The Neumann gap of a polyomino of 20 squares

· · · A · · ·
· · · B · · ·
· C D E · · ·
F G · H · I ·
· J K L M N O
P Q R · S · ·
T · · · · · ·

With ∂ψ/∂n = 0 on the boundary of these 20 unit squares, the continuum −∇² has λ₁ = 0. Bound λ₂. Where does the comparison with a graph lose?

Bounds are rounded outwards (lower ones down, upper ones up). Widths come from the printed bounds.

Let m be the mean of ψ on a square. Over adjacent pairs, Σ(m − m′)² ≤ ∫|∇ψ|², and the variance within the squares is at most ∫|∇ψ|²/π². Adding the variances between and within them gives 1/λ₂ ≤ 1/a + 1/π², where a is the gap of the squares' graph Laplacian.

Dropping CG and QR leaves a tree. Join every pair of squares by its path. By Cauchy–Schwarz, 20/a is at most the largest total length of the paths through one link.

link | smaller side | sizes | each side's summed distances to it | total length
KL | FGJKPQRT | 8, 12 | 16, 28 | 8×12 + 12×16 + 8×28 = 512
JK | FGJPQT | 6, 14 | 9, 41 | 6×14 + 14×9 + 6×41 = 456
HL | ABCDEH | 6, 14 | 11, 35 | 6×14 + 14×11 + 6×35 = 448
EH | ABCDE | 5, 15 | 6, 49 | 5×15 + 15×6 + 5×49 = 410
LM | IMNOS | 5, 15 | 6, 41 | 5×15 + 15×6 + 5×41 = 370
JQ | PQT | 3, 17 | 3, 58 | 3×17 + 17×3 + 3×58 = 276
MN | INO | 3, 17 | 2, 57 | 3×17 + 17×2 + 3×57 = 256
PQ | PT | 2, 18 | 1, 75 | 2×18 + 18×1 + 2×75 = 204
BE | AB | 2, 18 | 1, 67 | 2×18 + 18×1 + 2×67 = 188
DE | CD | 2, 18 | 1, 67 | 2×18 + 18×1 + 2×67 = 188
GJ | FG | 2, 18 | 1, 61 | 2×18 + 18×1 + 2×61 = 176
PT | T | 1, 19 | 0, 93 | 19 + 93 = 112
AB | A | 1, 19 | 0, 85 | 19 + 85 = 104
CD | C | 1, 19 | 0, 85 | 19 + 85 = 104
FG | F | 1, 19 | 0, 79 | 19 + 79 = 98
IN | I | 1, 19 | 0, 75 | 19 + 75 = 94
NO | O | 1, 19 | 0, 75 | 19 + 75 = 94
MS | S | 1, 19 | 0, 61 | 19 + 61 = 80
KR | R | 1, 19 | 0, 55 | 19 + 55 = 74

So a ≥ 5/128 and λ₂ ≥ 0.0389. The full Laplacian has the diagonal (1, 2, 2, 2, 3, 1, 3, 2, 1, 3, 3, 3, 3, 3, 1, 2, 3, 2, 1, 1). With 0.107 taken off it, the pivots are 0.893, 0.773, 1.89, 1.36, 0.867, 0.893, 0.868, 0.510, 0.893, 1.22, 2.07, −1.51, 3.55, 1.49, 0.223, 1.89, 2.29, 1.48, 0.143, 0.011. Only L's is negative, so a > 0.107 and λ₂ ≥ 0.105. From above, try a bilinear ψ with these corner values:

  ·   ·   ·  −8  −8   ·   ·   ·
  ·   ·   ·  −8  −8   ·   ·   ·
  ·  −8  −7  −6  −6   ·   ·   ·
 −8  −8  −7  −4  −3  21  21   ·
 −8  −8  −6   0   5  18  21  23
 −9  −8  −6  −2  10  15  21  23
−10  −9  −6  −5  14  13   ·   ·
−10 −10   ·   ·   ·   ·   ·   ·

Summed from A to T, ∫|∇ψ|² = (0 + 24 + 6 + 34 + 40 + 0 + 16 + 286 + 36 + 24 + 160 + 496 + 556 + 144 + 24 + 12 + 40 + 60 + 66 + 4)/6 = 338, ∫ψ² = (2304 + 1776 + 2028 + 1312 + 832 + 2304 + 1900 + 148 + 14778 + 1776 + 520 + 616 + 5446 + 12726 + 17436 + 2922 + 1912 + 840 + 6108 + 3424)/36 = 2253 and ∫ψ = −1. Without its mean, ψ gives λ₂ ≤ 0.151. On triangles of diameter h, Crouzeix–Raviart elements with Liu's correction, and conforming linear ones, give these lower and upper bounds:

h | edges | lower | upper | width/upper | time
1 | 139 | 0.114 | 0.156 | 27% | 7 ms
1/2 | 518 | 0.125 | 0.143 | 13% | 10 ms
1/4 | 1996 | 0.1305 | 0.1372 | 4.9% | 30 ms
1/8 | 7832 | 0.1325 | 0.1352 | 2.0% | 0.2 s (also bounding λ₃ to λ₆)

Test each step on an accurate normalized trial state, of energy 0.1338 (uncertified). Its Σ(m − m′)² is 0.108, which is 81% of that energy. Its means carry 99.0% of the norm, and their Rayleigh quotient on the graph is 0.109, against a ≈ 0.108. The largest jumps in m are 0.19 at LM, 0.14 at MN, 0.14 at KL and 0.084 at EH.